Vibrational levels v = 0 to 8 of ¹⁵N¹⁹F⁻

The ²Π state of ¹⁵N¹⁹F⁻, not rotating and with electron spin ignored, is modelled in cm⁻¹ on the whole line by

H = −6.516 d²/dx² + V, V = 20050y² − 700y³ + 1700y⁴ − 200y⁵ + 400y⁶, y = 1 − e⁻ˣ < 1.

Here x = 1.8(r − 1.514) for a bond length r in Å, and the reduced mass 8.3821 u gives the kinetic coefficient K = 6.516. V was fitted to CCSD(T)/def2-TZVPPD energies from 1.27 to 2.02 Å (rms error 2 cm⁻¹ about its unrounded minimum) and made to keep a single well outside that range; the rounded numbers define H.

Enclose the eigenvalues E₀ < … < E₈. Could a single Morse curve have these 9 levels? All claims are about this model, not about experiment.

Bounds, including derived ones and any figure marked "at least", are rounded outwards (lower ones down, upper ones up). Unless stated otherwise, widths and differences come from the printed numbers.

A lower bound on E₈ from a trial function needs one on E₉ first. The Morse curve M = 20450(y − 0.0024)² − 33 lies under V, since V − M ≈ 32.88 + 98.16y − 400y² − 700y³ + 1700y⁴ − 200y⁵ + 400y⁶ is never negative for y ≤ 1 (Sturm's theorem). Its levels, 728.3223(v + ½) − 6.516(v + ½)² − 33, are lower bounds by the min–max principle: E₀ ≥ 329.5, E₁ ≥ 1044.8, E₂ ≥ 1747.0, E₃ ≥ 2436.3, E₄ ≥ 3112.5, E₅ ≥ 3775.6, E₆ ≥ 4425.7, E₇ ≥ 5062.8, E₈ ≥ 5686.9 and E₉ ≥ 6297.9.

As trial functions take φ_v = exp(−(55.33 − v)x − 56e⁻ˣ) L_v^(110.66 − 2v)(112e⁻ˣ), with L a Laguerre polynomial. They are the eigenfunctions of a Morse curve close to 20434(y − 0.00304)², and their mean energies ε and variances σ² are rational. Kato's inequalities, ε − σ²/(β − ε) ≤ E_v ≤ ε + σ²/(ε − α) for E_(v−1) ≤ α < ε < β ≤ E_(v+1), pass each level's best bound so far to its neighbour. Going down, the first step is 5708.153 − 793.75/(6297.9 − 5708.153) for E₈. Going up from E₀ ≤ 360.31, the first step is 1071.044 + 231.8/710.734 for E₁.

v | ε | σ² | lower | upper
0 | 360.307 | 107.7 | 360.15 | 360.31
1 | 1071.044 | 231.8 | 1070.71 | 1071.38
2 | 1769.713 | 272.8 | 1769.31 | 1770.11
3 | 2456.313 | 266.3 | 2455.91 | 2456.71
4 | 3130.841 | 248.7 | 3130.46 | 3131.21
5 | 3793.294 | 256.6 | 3792.89 | 3793.69
6 | 4443.667 | 326.6 | 4443.15 | 4444.17
7 | 5081.955 | 494.2 | 5081.16 | 5082.74
8 | 5708.153 | 793.75 | 5706.80 | 5709.43

Lehmann's method uses all functions at once: if (H − λ)(H − 6297.9) is negative on a j-dimensional space, at least j levels lie between λ and 6297.9, and as at most 9 lie below that, E_(9−j) > λ. Take exp(−(47.33 + k)x − 56e⁻ˣ) for k = 0, …, N − 1, which span φ₀ to φ₈ at N = 9. With Ritz values from above, the widths for some of the levels, in parts per million of the fundamental (710.8 cm⁻¹), are as follows. The first row is the table above, and the others are taken before rounding. Only the first row's time includes optimizing the exponents.

functions | E₀ | E₁ | E₄ | E₆ | E₇ | E₈ | time
one each | 230 | 940 | 1100 | 1400 | 2200 | 3700 | 800 ms
N = 9 | <0.001 | 0.024 | 26 | 200 | 490 | 1700 | 9 ms
N = 13 | <0.001 | <0.001 | <0.001 | 0.035 | 0.16 | 20 | 10 ms
N = 17 | <0.001 | <0.001 | <0.001 | <0.001 | <0.001 | 0.0051 | 20 ms

For v = 3 and 4, ε is provably below E_v (by up to 0.025), so the mean alone would have been a false upper bound. The best of these enclosures for ¹⁵N¹⁹F⁻, rounded outwards, are:

v | E_v | E_v − 2E_(v−1) + E_(v−2)
0 | [360.17353, 360.17354] | –
1 | [1070.98624, 1070.98625] | –
2 | [1769.70812, 1769.70813] | [−12.09085, −12.09081]
3 | [2456.33597, 2456.33598] | [−12.09405, −12.09401]
4 | [3130.86579, 3130.86580] | [−12.09805, −12.09801]
5 | [3793.29286, 3793.29287] | [−12.10277, −12.10273]
6 | [4443.61165, 4443.61166] | [−12.10830, −12.10826]
7 | [5081.81594, 5081.81595] | [−12.11452, −12.11448]
8 | [5707.89878, 5707.89879] | [−12.12147, −12.12143]

A Morse spectrum has equal second differences, so these levels are not one. Extrapolating it from the lowest three gives 28E₂ − 48E₁ + 21E₀ for v = 8. That lies in [5708.13149, 5708.13246], and is too high by at least 0.23 cm⁻¹.

Gaps and ratios use the printed bounds unless stated. Intermediate decimals and uncertified values are each rounded from full precision.